27 spin-polarized electrons on Haldane's sphere at 2l = 46 with V₁ and V₃ repulsion

N = 27 spin-polarized electrons share the 47 orbitals of one Landau level on a sphere, a finite shell with l = 23. That is the value 2l = (5/3) N + 1 of Jain's ν = 3/5 state. With n_m the number of pairs of angular momentum 2l − m (m odd), and Haldane's pseudopotentials V_m as coefficients,
H = n₁ + 0.5 n₃.
Bound the ground-state energy E.

Bounds are rounded outwards (lower ones down, upper ones up), and the certificate's constant down. Gaps come from the printed numbers, and the shares of the excess are rounded to sum to 100%.

The 23 numbers n_m ≥ 0 sum to 351. Spread evenly over the pair states they give 43.67, the mean energy of all 9.8×10¹² states. The occupations 00111111110000000011111111111100000000111111100 of the L_z orbitals give E ≤ 36.57. An unrestricted determinant (1 s) gives E ≤ 36.34. Gaps to the best upper bound are given as shares of the 7.33 gained below that mean.

Minimizing ⟨H⟩ over mean n_m, under conditions that every state obeys, bounds E from below. The rank-k density multipole has the square G_k = 27 + 2 Σ R_k(m) n_m ≥ 0, where the 6j symbol in R_k(m) = 47(−1)^m{23 23 46−m; 23 23 k} makes it a polynomial in x = (46 − m)(47 − m)/1104 − 1: R₁ = x, R₂ = (1104 x² + x − 368)/735. The 20 holes form h_m = n_m − (7/47) w_m ≥ 0 pairs in a channel of w_m states, so n₁ ≥ 637/47, n₃ ≥ 609/47, n₅ ≥ 581/47 and so on.
The G_k with k ≤ 3 leave the bound at the trivial 0.
With G₁, …, G₄ alone, the minimum 12.19 has n₁ ≈ 12.20, n₅ ≈ 129.69, n₁₉ ≈ 114.37, n₂₁ ≈ 57.68 and n₄₅ ≈ 37.06, where R₄ ≈ 0.085, −0.378, 0.049, −0.131, 0.982 and G₁ = G₂ = G₃ = G₄ = 0. Dually, with rounded multipliers, every V_m ≥ 0.0996 + 0.3842 R₁ + 0.5448 R₂ + 0.5089 R₃ + 0.2499 R₄, and Σ R_k n_m ≥ −13.5, so E ≥ 351·0.0996 − 13.5·1.6878 ≥ 12.17.
With G₁, …, G₅ alone, the minimum 21.04 has n₁ ≈ 21.04, n₅ ≈ 104.02, n₁₅ ≈ 74.71, n₁₇ ≈ 66.98, n₃₁ ≈ 37.86 and n₃₃ ≈ 46.38, where R₅ ≈ −0.161, −0.069, −0.176, −0.317, 0.417, 0.336 and G₁ = G₂ = G₃ = G₄ = G₅ = 0. Dually, again with rounded multipliers, every V_m ≥ 0.1315 + 0.3853 R₁ + 0.5216 R₂ + 0.5010 R₃ + 0.3223 R₄ + 0.1309 R₅, so E ≥ 351·0.1315 − 13.5·1.8611 ≥ 21.03.
With G₁, …, G₆ alone, the minimum 22.07 has n₁ ≈ 22.07, n₅ ≈ 99.98, n₁₃ ≈ 6.91, n₁₅ ≈ 119.29, n₂₇ ≈ 23.34, n₂₉ ≈ 64.54 and n₄₅ ≈ 14.86, where R₆ ≈ −0.337, 0.243, −0.312, −0.256, 0.024, −0.194, 0.962 and G₁ = G₂ = G₃ = G₄ = G₅ = G₆ = 0.
With G₁, …, G₁₀ alone, the minimum 22.78 has n₁ ≈ 22.79, n₅ ≈ 95.62, n₁₁ ≈ 13.64, n₁₃ ≈ 58.24, n₁₉ ≈ 65.80, n₂₁ ≈ 25.04, n₃₃ ≈ 65.40, n₃₅ ≈ 2.33 and n₄₅ ≈ 2.14, where R₁₀ ≈ −0.357, −0.275, 0.031, −0.237, 0.256, 0.096, 0.205, −0.100, 0.900 and G₁ = G₂ = G₃ = G₄ = G₅ = G₈ = G₉ = G₁₀ = 0.
Each row gives the bound, and the multipole that its minimum violates most, both from unrounded n_m.
conditions | E ≥ | gap | worst multipole | time
G_k, k ≤ 3 | 0.00 | 496% | G₄ = −214 | 2 ms
G_k, k ≤ 4 | 12.19 | 329% | G₅ = −176 | 4 ms
G_k, k ≤ 5 | 21.04 | 209% | G₉ = −99 | 6 ms
G_k, k ≤ 6 | 22.07 | 195% | G₉ = −134 | 8 ms
G_k, k ≤ 8 | 22.07 | 195% | G₉ = −134 | 9 ms
G_k, k ≤ 10 | 22.78 | 185% | G₁₁ = −118 | 10 ms
G_k, k ≤ 12 | 26.90 | 129% | G₂₀ = −50 | 20 ms
G_k, k ≤ 16 | 27.20 | 125% | G₂₀ = −59 | 50 ms
G_k, k ≤ 20 | 27.82 | 116% | G₂₁ = −43 | 0.1 s
G_k, k ≤ 28 | 28.42 | 108% | G₃₅ = −2.1 | 0.2 s
G_k, k ≤ 46 | 28.42 | 108% | all ≥ 0 | 0.5 s
all G_k, holes | 28.77 | 103% | all ≥ 0 | 0.7 s

A rounded certificate for the full linear program subtracts
0.21699 G₁ + 0.26186 G₂ + 0.21838 G₃ + 0.12498 G₄ + 0.04053 G₅ + 0.01455 G₈ + 0.02752 G₉ + 0.0241 G₁₀ + 0.00818 G₁₁ + 0.00117 G₁₇ + 0.02488 G₁₈ + 0.05124 G₁₉ + 0.05983 G₂₀ + 0.05157 G₂₁ + 0.02454 G₂₂ + 0.00659 G₂₆ + 0.01147 G₃₈ + 0.07264 h₃ + 0.00365 h₁₃ + 0.00218 h₂₅ + 0.00631 h₄₁ + 0.0017 h₄₃
from H, leaving the constant −30.54254 and pair energies ≥ 0.16897. So E ≥ 351·0.16897 − 30.54254 ≥ 28.76. The best trial state's excess of 7.58 over that sits, by unrounded values, in h₃ (13%), G₃ (13%), G₄ (11%), G₂ (9%), G₂₀ (8%) and G₁₉ (7%), with the other 39% in smaller terms. The unrounded certificate, which isn't printed, proves the stronger 28.77.

For cubic O, O†O + OO† has no three-body part, so it constrains the n_m too. Its positivity for O = a†a†a† (T1: 65 blocks up to 8×8, 0.3 s) gives 31.26 (gap 69%). Adding O = a†a†a (T2: 69 blocks up to 23×23, 1 s) gives 33.01 (gap 45%). In all, 33.01 ≤ E ≤ 36.34, with the lower bound from the run with T2, whose own certificate isn't printed.

The mean n_m for m ≤ 19 at each optimum, and the structure factor from all the unrounded n_m (uncertified):
m | x | spread evenly | linear program | + T1, T2 | best trial
1 | 0.88 | 29.55 | 22.29 | 22.66 | 23.14
3 | 0.71 | 28.25 | 12.96 | 20.70 | 26.38
5 | 0.56 | 26.95 | 57.50 | 41.29 | 30.71
7 | 0.41 | 25.65 | 22.55 | 26.89 | 29.13
9 | 0.27 | 24.35 | 22.65 | 23.16 | 25.38
11 | 0.14 | 23.05 | 16.18 | 20.78 | 22.27
13 | 0.02 | 21.75 | 9.98 | 18.17 | 19.28
15 | −0.10 | 20.46 | 27.24 | 18.72 | 18.01
17 | −0.21 | 19.16 | 17.59 | 21.75 | 18.51
19 | −0.32 | 17.86 | 30.66 | 20.70 | 19.28
G_k/27 for k = 1, …, 12, linear program: 0, 0, 0, 0, 0, 1.62, 2.15, 0, 0, 0, 0, 0.30.
+ T1, T2: 0.01, 0.03, 0.07, 0.15, 0.30, 1.36, 1.04, 0.47, 0.30, 0.26, 0.33, 0.48.
Best trial: 0.04, 0.10, 0.16, 0.23, 0.30, 1.34, 0.41, 0.55, 0.59, 0.51, 0.54, 0.54.

Adding ⟨H⟩ ≤ 36.34 and extremizing each quantity proves that every ground state has 16.07 ≤ ⟨n₁⟩ ≤ 28.10, 16.13 ≤ ⟨n₃⟩ ≤ 40.54, 3.17 ≤ ⟨G₆⟩ ≤ 56.66 and G₁ ≤ 16.0. As L(L + 1) = 552 G₁, its angular momentum is L ≤ 93, out of a possible 270.